Overlapping pair projectors on a graph of six sites and six bonds

Each site has d states, and Pᵢⱼ projects two sites on the pair state (i,j) = Σₖ|kk⟩/√d. Enclose the lowest eigenvalue E₀ of
  (a) H = −2P₁₂ − 2P₂₃ − 3P₃₄ − 3P₃₅ − 3P₃₆ − 2P₅₆, with d = 4
  (b) H = −2P₁₂ − 2P₂₃ − 2P₃₄ − 2P₃₅ − 2P₃₆ − 3P₅₆, with d = 5
  (c) H = −P₁₂ − 2P₂₃ − 2P₃₄ − 2P₃₅ − 2P₃₆ − 2P₅₆, with d = 4
  (d) H = −3P₁₂ − 2P₂₃ − 4P₃₄ − 2P₃₅ − 4P₃₆ − 4P₅₆, with d = 3

Bounds, including intermediate ones, are rounded outwards (lower ones down, upper ones up). Percentages come from the rounded numbers as printed.

(a) Giving each term its own lowest eigenvalue, E₀ ≥ −15. Two projectors that share a site obey PP′P = P/d², so their ranges overlap by 1/d. Divide each bond's coupling into weights w for its two ends. Around one site, Σ wP is then at most the top eigenvalue of the Gram matrix with diagonal w and other entries √(ww′)/d. That matrix is diagonal plus rank one, so a number λ, no less than any w, is at least that eigenvalue if Σ w/(dλ − (d − 1)w) ≤ 1. Split −H into the left sides of
  2P₁₂ + P₂₃ ≤ 2.12, as 2/2.48 + 1/5.48 ≤ 0.9890
  P₂₃ + 3P₃₄ + 2P₃₅ + 2P₃₆ ≤ 3.81, as 1/12.24 + 3/6.24 + 2/9.24 + 2/9.24 ≤ 0.9954
  P₃₅ + P₅₆ ≤ 1.25, as 1/2 + 1/2 = 1
  P₃₆ + P₅₆ ≤ 1.25, as 1/2 + 1/2 = 1
So E₀ ≥ −8.43.

For an upper bound, take 3a + b + c with a = (1,2)(3,4)(5,6), b = (1,2)(3,5)(4,6), c = (1,2)(3,6)(4,5). Two such products, drawn together, form loops, and overlap by d^(loops − pairs). Pᵢⱼ multiplies that by 1 if i and j are an odd number of steps apart on a loop, by 1/d if an even number, and by 1/d² if on different loops. So
  ⟨a|H|a⟩ = −(7 + 8/16) = −15/2
  ⟨a|b⟩ = 1/4, ⟨a|H|b⟩ = −(1/4)(10 + 3/4 + 2/16) = −87/32
  ⟨a|c⟩ = 1/4, ⟨a|H|c⟩ = −(1/4)(10 + 3/4 + 2/16) = −87/32
  ⟨b|H|b⟩ = −(5 + 10/16) = −45/8
  ⟨b|c⟩ = 1/4, ⟨b|H|c⟩ = −(1/4)(8 + 5/4 + 2/16) = −75/32
  ⟨c|H|c⟩ = −(5 + 10/16) = −45/8
and ⟨H⟩ = [9·(−15/2) + 6·(−87/32) + 6·(−87/32) − 45/8 + 2·(−75/32) − 45/8]/[9 + 6·(1/4) + 6·(1/4) + 1 + 2·(1/4) + 1] = −1857/232 ≤ −8.0043.

Hence −8.43 ≤ E₀ ≤ −8.0043, a gap of 6.0% of the trial energy's depth below the spectrum's mean (at −15/16). Numerically (uncertified) E₀ ≈ −8.0673, so the lower bound has 85% of the slack.

(b) Term by term, E₀ ≥ −13. Split −H into the left sides of
  2P₁₂ + P₂₃ ≤ 2.08, as 2/2.4 + 1/6.4 ≤ 0.9896
  P₂₃ + 2P₃₄ + P₃₅ + P₃₆ ≤ 2.28, as 1/7.4 + 2/3.4 + 1/7.4 + 1/7.4 ≤ 0.9937
  P₃₅ + (3/2)P₅₆ ≤ 1.6, as 1/4 + 1.5/2 = 1
  P₃₆ + (3/2)P₅₆ ≤ 1.6, as 1/4 + 1.5/2 = 1
So E₀ ≥ −7.56.

For an upper bound, take 4a + b with a = (1,2)(3,4)(5,6), b = (1,4)(2,3)(5,6). So
  ⟨a|H|a⟩ = −(7 + 6/25) = −181/25
  ⟨a|b⟩ = 1/5, ⟨a|H|b⟩ = −(1/5)(9 + 4/25) = −229/125
  ⟨b|H|b⟩ = −(5 + 8/25) = −133/25
and ⟨H⟩ = [16·(−181/25) + 8·(−229/125) − 133/25]/[16 + 8·(1/5) + 1] = −5659/775 ≤ −7.3019.

Hence −7.56 ≤ E₀ ≤ −7.3019, a gap of 3.8% of the trial energy's depth below the spectrum's mean (at −13/25).

(c) Term by term, E₀ ≥ −11. Split −H into the left sides of
  P₁₂ + (1/2)P₂₃ ≤ 1.06, as 1/1.24 + 0.5/2.74 ≤ 0.9890
  (3/2)P₂₃ + 2P₃₄ + (3/2)P₃₅ + (3/2)P₃₆ ≤ 2.89, as 1.5/7.06 + 2/5.56 + 1.5/7.06 + 1.5/7.06 ≤ 0.9972
  (1/2)P₃₅ + P₅₆ ≤ 1.06, as 0.5/2.74 + 1/1.24 ≤ 0.9890
  (1/2)P₃₆ + P₅₆ ≤ 1.06, as 0.5/2.74 + 1/1.24 ≤ 0.9890
So E₀ ≥ −6.07.

For an upper bound, take 5a + 2b + c with a = (1,2)(3,4)(5,6), b = (1,4)(2,3)(5,6), c = (1,2)(3,5)(4,6). So
  ⟨a|H|a⟩ = −(5 + 6/16) = −43/8
  ⟨a|b⟩ = 1/4, ⟨a|H|b⟩ = −(1/4)(7 + 4/16) = −29/16
  ⟨a|c⟩ = 1/4, ⟨a|H|c⟩ = −(1/4)(7 + 2/4 + 2/16) = −61/32
  ⟨b|H|b⟩ = −(4 + 7/16) = −71/16
  ⟨b|c⟩ = 1/16, ⟨b|H|c⟩ = −(1/16)(9 + 2/4) = −19/32
  ⟨c|H|c⟩ = −(3 + 8/16) = −7/2
and ⟨H⟩ = [25·(−43/8) + 20·(−29/16) + 10·(−61/32) + 4·(−71/16) + 4·(−19/32) − 7/2]/[25 + 20·(1/4) + 10·(1/4) + 4 + 4·(1/16) + 1] = −3413/604 ≤ −5.6506.

Hence −6.07 ≤ E₀ ≤ −5.6506, a gap of 8.5% of the trial energy's depth below the spectrum's mean (at −11/16). Numerically E₀ ≈ −5.7738, so the lower bound has 71% of the slack.

(d) Term by term, E₀ ≥ −19. Split −H into the left sides of
  3P₁₂ + P₂₃ ≤ 3.16, as 3/3.48 + 1/7.48 ≤ 0.9958
  P₂₃ + 4P₃₄ + 2P₃₅ + 2P₃₆ ≤ 5.04, as 1/13.12 + 4/7.12 + 2/11.12 + 2/11.12 ≤ 0.9978
  2P₃₆ + 4P₅₆ ≤ 4.38, as 2/9.14 + 4/5.14 ≤ 0.9971
So E₀ ≥ −12.58.

For an upper bound, take 3a + b with a = (1,2)(3,4)(5,6), b = (1,2)(3,6)(4,5). So
  ⟨a|H|a⟩ = −(11 + 8/9) = −107/9
  ⟨a|b⟩ = 1/3, ⟨a|H|b⟩ = −(1/3)(15 + 2/3 + 2/9) = −143/27
  ⟨b|H|b⟩ = −(7 + 12/9) = −25/3
and ⟨H⟩ = [9·(−107/9) + 6·(−143/27) − 25/3]/[9 + 6·(1/3) + 1] = −331/27 ≤ −12.2592.

Hence −12.58 ≤ E₀ ≤ −12.2592, a gap of 3.2% of the trial energy's depth below the spectrum's mean (at −19/9). Numerically E₀ ≈ −12.3941, so the lower bound has 58% of the slack.